The mixture A₄B₃C in a one-dimensional trap, with contact forces

Four bosons A of mass 3, three bosons B of mass 1 and one particle C of mass 1 move in ℝ, each with p²/2m + ½mx² (ħ = ω = 1). A pair at distance r has V = 0 for AA, V = 0.25δ(r) for AB, V = −δ(r) for AC, V = 0 for BB and V = δ(r) for BC. E is the ground-state energy.

Bounds, including those on the pairs' levels, are rounded outwards (lower ones down, upper ones up). The gap and percentages come from the printed numbers.

The total mass is 12 + 3 + 1 = 16. Post's identity makes H − 1/2 a sum of pair terms ½wp² + ½kr² + V, with k = mm′/16 and w = (m + m′)²/(16mm′). For gδ(r) the lowest level is η√(wk), where 2Γ(¾ − η/2)/Γ(¼ − η/2) = −γ and γ = g/(w³k)^¼.
pair | number | k | w | √(wk) | γ | η | level ≥
AA | 6 | 9/16 | 1/4 | 0.3750 | 0 | 0.5000 | 0.1875
AB | 12 | 3/16 | 1/3 | 0.2500 | 0.8660 | 0.8557 | 0.2139
AC | 4 | 3/16 | 1/3 | 0.2500 | −3.4641 | −5.9794 | −1.4949
BB | 3 | 1/16 | 1/4 | 0.1250 | 0 | 0.5000 | 0.0625
BC | 3 | 1/16 | 1/4 | 0.1250 | 5.657 | 1.3172 | 0.1646
So E ≥ 0.5 + 6 × 0.1875 + 12 × 0.2139 − 4 × 1.4949 + 3 × 0.0625 + 3 × 0.1646 = −1.1065.

The internal kinetic energy of A₄ and B₃ can be reshared, since any normalized mix of pᵢ − P/N, pⱼ − P′/N′ and two species' relative momentum is conjugate to r, with P and P′ their total momenta. A share s from N bosons of total mass M gives like pairs w = 4s/M, and n unlike pairs √w = Σ√(s(N − 1)²/Mn) + √((M + M′)²/16MM′n). A gives 0.158 (was 3/4) to AA, 0.041 (was 3/16) to AB and 0.801 (was 1/16) to AC; B gives 0.654 (was 3/4) to AB, 0.157 (was 3/16) to BB and 0.189 (was 1/16) to BC (60 ms to optimize).
pair | w, rounded down | √(wk) | γ | η | level ≥
AA | 0.158 × 1/3 ≥ 0.052666 | 0.1721 | 0 | 0.5000 | 0.0860
AB | [√(0.041 × 1/16) + √(0.654 × 1/9) + √(25/768)]² ≥ 0.25061 | 0.2168 | 1.0726 | 0.9114 | 0.1975
AC | [√(0.801 × 3/16) + √(169/768)]² ≥ 0.73382 | 0.3709 | −1.916715 | −1.7749 | −0.6584
BB | 0.157 × 4/3 ≥ 0.20933 | 0.11438 | 0 | 0.50000 | 0.0571
BC | [√(0.189 × 4/9) + √(1/9)]² ≥ 0.38832 | 0.1558 | 4.0657 | 1.2565 | 0.1957
Now E ≥ 0.5 + 6 × 0.0860 + 12 × 0.1975 − 4 × 0.6584 + 3 × 0.0571 + 3 × 0.1957 = 1.5108.

From above take exp(−½Σar²), with a = 0.81 for AA, 0.096 for AB, 0.99 for AC, 0.08 for BB and −0.029 for BC. A pair has ⟨r²⟩ = (1/2)R and ⟨δ⟩ = 1/√(πR), where R is its resistance in a network of conductances a. Modes within A have stiffness 4 × 0.81 + 3 × 0.096 + 1 × 0.99 = 4.518 and within B have stiffness 4 × 0.096 + 3 × 0.08 − 1 × 0.029 = 0.595. Energies are rounded up.
pair | R | (1/4)a(1/m + 1/m′) | (1/4)kR | ⟨V⟩ | all such pairs
AA | 2/4.518 ≈ 0.4427 | 0.1350 | 0.0623 | 0 | 1.1838
AB | (3/4)/4.518 + (2/3)/0.595 + 1/1.063 ≈ 2.227 | 0.0320 | 0.1044 | 0.0946 | 2.7720
AC | (3/4)/4.518 + 1/3.866 ≈ 0.4247 | 0.3300 | 0.0200 | −0.8657 | −2.0628
BB | 2/0.595 ≈ 3.361 | 0.0400 | 0.0526 | 0 | 0.2778
BC | (2/3)/0.595 + 1/0.8054 ≈ 2.3621 | −0.0145 | 0.0370 | 0.3671 | 1.1688
With the centre of mass, E ≤ 3.8396.

So 1.5108 ≤ E ≤ 3.8396. The gap 2.3288 is 41% of the trial state's Σ|⟨V⟩| = 5.70, and resharing closed 53% of Post's. Gaussians of the unrounded widths overshoot the reshared levels by totals of 0.0363 for AA, 0.3556 for AB, 0.9787 for AC, 0.0332 for BB and 0.7485 for BC, leaving 0.1765 for the trial state's extra kinetic energy and rounding. Attraction wins, as E is below the free 4.

Changing only AB gives:
V for AB | A's share to AB | Post | reshared | upper
−0.25δ(r) | 0.162 | −4.249 | −1.704 | 1.207
0.125δ(r) | 0.033 | −1.552 | 1.086 | 3.254
0.5δ(r) | 0.066 | −0.542 | 2.026 | 4.911